Bounds on the spin states of a dimer of corner-sharing t₂g ions with five electrons

The cluster has six orbitals and five electrons, with model parameters in eV:
- ions A and B: orbitals xz, yz and xy at ε = 0; U = 5, J = 0.8
Each atom has Σ εᵢnᵢ + U Σ nᵢ↑nᵢ↓, plus Kanamori's (U − 5J/2)nᵢnⱼ − 2J Sᵢ·Sⱼ + J(c†ᵢ↑c†ᵢ↓cⱼ↓cⱼ↑ + h.c.) for each pair of its orbitals. The hopping −t Σσ (c†ᵢσ cⱼσ + h.c.) has t = 0.3 for A(xz)–B(xz) and A(yz)–B(yz).

E(S) is this finite model's lowest energy with total spin S, measured from 10.4 eV, the rounded minimum without hopping. Which spin is lowest, and how much of the Hilbert space does a proof need?

Bounds are rounded outwards (lower ones down, upper ones up, after a tiny safety margin that can shift even round values). Unless stated otherwise, differences and percentages come from the printed numbers, and those marked ≤ are rounded up.

Write n(s) for an atom with n electrons and spin s. The atomic multiplets used below are
- A and B: 1(1/2) at 0; 2(1) at 2.6; 2(0) at 4.2; 3(3/2) at 7.8; 3(1/2) at 10.2 and 11.8; 4(1) at 19.6; 4(0) at 21.2

Sort the states of spin S into classes by the multiplet on each atom, merging classes that differ by a symmetry of the bond pattern. If a state's parts have lengths xₖ, then ⟨H⟩ ≥ Σ fₖxₖ² − 2Σ τₖₗxₖxₗ, where fₖ is class k's atomic energy and τₖₗ, for l < k, is the norm of the hopping between two classes. So this comparison matrix's lowest eigenvalue bounds E(S) from below. H also conserves the parity of the electron count in each of {A(xz), B(xz)}, {A(yz), B(yz)}, A(xy) and B(xy), so each parity sector can have its own matrix, and E(S) is at least the least of their bounds. Numerically a lowest state lies in (odd, even, odd, odd) for S = 1/2, 3/2 and 5/2. There the matrix has seven classes for S = 1/2, five classes for S = 3/2 and one class for S = 5/2. Hopping within a class lowers f by the amount shown.

class | A B | f | τ to earlier rows, S = 1/2 | τ to earlier rows, S = 3/2 | τ to earlier rows, S = 5/2 | x² at the bound, S = 5/2 | true weight
1 | 3(3/2) 2(1) | 0 | 0.100 within | 0.200 within | 0.300 within | 1.000 | 1.000
2 | 3(3/2) 2(0) | 1.6 | no such state | – | no such state | – | –
3 | 3(1/2) 2(1) | 2.4 | 0.374 to 1, 0.150 within | 0.296 to 1, 0.335 to 2, 0.300 within | no such state | – | –
4 | 3(1/2) 2(0) | 4 | 0.346 to 3, 0.328 within | no such state | no such state | – | –
5 | 3(1/2) 2(1) | 4 | 0.245 to 1, 0.115 to 3, 0.198 to 4, 0.0750 within | 0.194 to 1, 0.150 to 2, 0.229 to 3, 0.150 within | no such state | – | –
6 | 3(1/2) 2(0) | 5.6 | 0.290 to 3, 0.168 to 4, 0.130 to 5, 0.0750 within | no such state | no such state | – | –
7 | 4(1) 1(1/2) | 9.2 | 0.346 to 1, 0.162 to 3, 0.281 to 4, 0.106 to 5, 0.184 to 6 | 0.274 to 1, 0.212 to 2, 0.324 to 3, 0.212 to 5 | no such state | – | –
8 | 4(0) 1(1/2) | 10.8 | 0.411 to 3, 0.237 to 4, 0.184 to 5, 0.106 to 6 | no such state | no such state | – | –

With their entries unrounded, the matrices' lowest eigenvalues are at least −0.1925, −0.2627 and −0.3001. Next, keep all states below a cut in f. Alone they give an upper bound. Keeping their coupling to the rest, whose own block is replaced by floors from its comparison matrix, gives a lower bound. For S = 5/2 the cuts keep 6, 6, 6 and 6 of 6 states. The last row is a verified diagonalization, and the others took 0.4 s in all.

method | E(1/2) | E(3/2) | E(5/2)
classes by charge alone | ≥ −0.227 | ≥ −0.272 | ≥ −0.301
classes by multiplet | ≥ −0.225 | ≥ −0.286 | ≥ −0.301
classes by multiplet and parity | ≥ −0.193 | ≥ −0.263 | ≥ −0.301
cut at 1 eV | [−0.193, −0.099] | [−0.263, −0.199] | [−0.301, −0.299]
cut at 3 eV | [−0.186, −0.153] | [−0.254, −0.232] | [−0.301, −0.299]
cut at 6 eV | [−0.185, −0.169] | [−0.253, −0.242] | [−0.301, −0.299]
cut at 10 eV | [−0.185, −0.184] | [−0.253, −0.252] | [−0.301, −0.299]
all states | [−0.1844, −0.1843] | [−0.2530, −0.2529] | [−0.3001, −0.2999]

For S = 5/2 the multiplet bound in the sector shown is tight to 10⁻⁶ eV before rounding. Finer classes needn't help: for S = 3/2, splitting the charge classes by multiplet lowers the bound. The ground state is a sextet, and the quartet is 46.9 to 47.2 meV higher. Given its upper bound, the rows down to classes by charge alone already exclude the other spins shown. Successive intervals from S = 1/2 are in the ratio 1 : 0.69, where a Heisenberg coupling gives 1 : 5/3 and pure double exchange gives equal ones.

With every hopping scaled, the bound by multiplet and parity and a numerical eigenvector give these brackets.

factor | E(1/2) | E(3/2) | E(5/2) | width/|E(5/2)|
0.25 | [−0.03049, −0.03037] | [−0.05349, −0.05335] | [−0.07501, −0.07499] | ≤0.03%
0.5 | [−0.07233, −0.07140] | [−0.1145, −0.1133] | [−0.15001, −0.14999] | ≤0.02%
1.5 | [−0.366, −0.335] | [−0.453, −0.418] | [−0.45001, −0.44999] | ≤0.01%
2 | [−0.598, −0.522] | [−0.692, −0.609] | [−0.60001, −0.59999] | ≤0.01%